Which solvable potential comes closest to a sum of two powers?

In the continuum in three dimensions, H = −∇² + V(r) (ħ = 1, mass ½), with V(r) = r^(3/2) + 0.2√r. With n radial nodes, bound the levels (n = 0, ℓ = 3), (n = 0, ℓ = 4), (n = 0, ℓ = 6) and (n = 2, ℓ = 3) by pointwise comparison with solvable potentials. Errors, in brackets, are relative to the kinetic energy.

Bounds are rounded outwards (lower ones down, upper ones up). Errors and the gap come from the printed numbers.

Let U be V plus the centrifugal term. If U − W ≥ c everywhere, min–max puts each level above c plus W's level, and U − W ≤ c puts it below. Each c is proved in interval arithmetic, for rounded parameters. Only some of the forms tried are listed. On each side the last is the best, leaving aside any that barely improves on a simpler one. Errors are measured from the middle of the node count's interval.

For n = 0, ℓ = 3, U = r^(3/2) + 0.2√r + 12/r², and a validated node count gives 7.41364 < E < 7.41365, with a kinetic energy near 3.09.
- The Coulomb form, W = s(s − 1)/r² − b/r, has the level −b²/(2n + 2s)². With s = 4 and b = 13.4: W = 12/r² − 13.4/r and U − W ≥ 9.61, tightest at r ≈ 2.4. Adding −(13.4/8)² ≈ −2.806 gives E ≥ 6.80 (20%).
- The Pöschl–Teller form, W = α²s(s − 1)/sinh²(αr) − α²b(b + 1) sech²(αr), has the level −α²(b − s − 2n)² if b > s + 2n. With α = 0.15, s = 3.89 and b = 32.8: W = 0.25294725/sinh²(0.15r) − 24.9444 sech²(0.15r) and U − W ≥ 26.21071, tightest at r ≈ 1.9. Adding −(0.15·28.91)² ≈ −18.80523 gives E ≥ 7.4054 (0.27%).
- From below, the search found no gain from moving s away from 4 in the Coulomb form.
- The oscillator form, W = s(s − 1)/r² + b²r², has the level b(4n + 2s + 1). With s = 4 and b = 0.694: W = 12/r² + 0.481636r² and U − W ≤ 1.2596, tightest at r ≈ 2.6. Adding 0.694·9 ≈ 6.2460 gives E ≤ 7.506 (3.0%).
- The trigonometric Rosen–Morse form, W = s(s − 1)α²/sin²(αr) − bα cot(αr), has the level −b²/(2n + 2s)² + α²(n + s)² inside a wall at π/α. With α = 0.44, s = 5.17 and b = 13.3: W = 4.17380304/sin²(0.44r) − 5.852 cot(0.44r) and U − W ≤ 3.9294, tightest at r ≈ 3.1. Adding 2.2748² − (13.3/10.34)² ≈ 3.5202 gives E ≤ 7.450 (1.2%).
- From above, the search found no gain from moving s away from 4 in the oscillator form.
The gap is 1.4%. This is how far the two best curves lie from U:
r | 1.3 | 1.9 | 2.5 | 3.1 | 3.8
probability inside r | 2% | 17% | 53% | 84% | 98%
Pöschl–Teller, below | 0.0511 | 9×10⁻⁶ | 0.0027 | 0.0019 | 0.0376
trigonometric Rosen–Morse, above | 0.2727 | 0.0045 | 0.0169 | 0.0002 | 0.1121

For n = 0, ℓ = 4, U = r^(3/2) + 0.2√r + 20/r², and a validated node count gives 8.78401 < E < 8.78402, with a kinetic energy near 3.67.
- Coulomb, with s = 5 and b = 18.6: W = 20/r² − 18.6/r and U − W ≥ 11.653, tightest at r ≈ 2.7. Adding −(18.6/10)² ≈ −3.460 gives E ≥ 8.19 (16%).
- Pöschl–Teller, with α = 0.13, s = 4.87 and b = 42.3: W = 0.31851261/sinh²(0.13r) − 30.953871 sech²(0.13r) and U − W ≥ 32.45451, tightest at r ≈ 3.6. Adding −(0.13·37.43)² ≈ −23.67698 gives E ≥ 8.7775 (0.18%).
- Oscillator, with s = 5 and b = 0.673: W = 20/r² + 0.452929r² and U − W ≤ 1.4702, tightest at r ≈ 2.9. Adding 0.673·11 ≈ 7.4030 gives E ≤ 8.874 (2.5%).
- Trigonometric Rosen–Morse, with α = 0.4, s = 6.27 and b = 16.5: W = 5.286864/sin²(0.4r) − 6.6 cot(0.4r) and U − W ≤ 4.2519, tightest at r ≈ 2.1 and 3.3. Adding 2.508² − (16.5/12.54)² ≈ 4.5588 gives E ≤ 8.811 (0.74%).

For n = 0, ℓ = 6, U = r^(3/2) + 0.2√r + 42/r², and a validated node count gives 11.41871 < E < 11.41872, with a kinetic energy near 4.79.
- Coulomb, with s = 7 and b = 29.6: W = 42/r² − 29.6/r and U − W ≥ 15.326, tightest at r ≈ 3.3. Adding −(29.6/14)² ≈ −4.470 gives E ≥ 10.85 (12%).
- Pöschl–Teller, with α = 0.1, s = 6.77 and b = 67: W = 0.390629/sinh²(0.1r) − 45.56 sech²(0.1r) and U − W ≥ 47.68959, tightest at r ≈ 2.8. Adding −(0.1·60.23)² ≈ −36.27653 gives E ≥ 11.4130 (0.12%).
- Oscillator, with s = 7 and b = 0.641: W = 42/r² + 0.410881r² and U − W ≤ 1.8891, tightest at r ≈ 3.5. Adding 0.641·15 ≈ 9.6150 gives E ≤ 11.505 (1.8%).
- Trigonometric Rosen–Morse, with α = 0.33, s = 8.74 and b = 26.5: W = 7.36682364/sin²(0.33r) − 8.745 cot(0.33r) and U − W ≤ 5.4159, tightest at r ≈ 2.6 and 3.9. Adding 2.8842² − (26.5/17.48)² ≈ 6.0203 gives E ≤ 11.437 (0.38%).

For n = 2, ℓ = 3, U = r^(3/2) + 0.2√r + 12/r², and a validated node count gives 12.4157 < E < 12.4158, with a kinetic energy near 5.22.
- Coulomb, with s = 4 and b = 24: W = 12/r² − 24/r and U − W ≥ 13.542, tightest at r ≈ 3.0. Adding −(24/12)² ≈ −4.000 gives E ≥ 9.54 (55%).
- Pöschl–Teller, with α = 0.12, s = 3.88 and b = 49.4: W = 0.16091136/sinh²(0.12r) − 35.852544 sech²(0.12r) and U − W ≥ 37.2006, tightest at r ≈ 4.5. Adding −(0.12·41.52)² ≈ −24.8243 gives E ≥ 12.376 (0.76%).
- Oscillator, with s = 4 and b = 0.632: W = 12/r² + 0.399424r² and U − W ≤ 2.035, tightest at r ≈ 3.7. Adding 0.632·17 ≈ 10.744 gives E ≤ 12.78 (7.0%).
- Trigonometric Rosen–Morse, with α = 0.38, s = 5.42 and b = 17.8: W = 3.45930416/sin²(0.38r) − 6.764 cot(0.38r) and U − W ≤ 6.09, tightest at r ≈ 1.5 and 4.5. Adding 2.8196² − (17.8/14.84)² ≈ 6.511 gives E ≤ 12.61 (3.7%).

By these comparisons, the step from (n = 0, ℓ = 6) up to (n = 2, ℓ = 3) is between 0.93 and 1.20, which proves their order.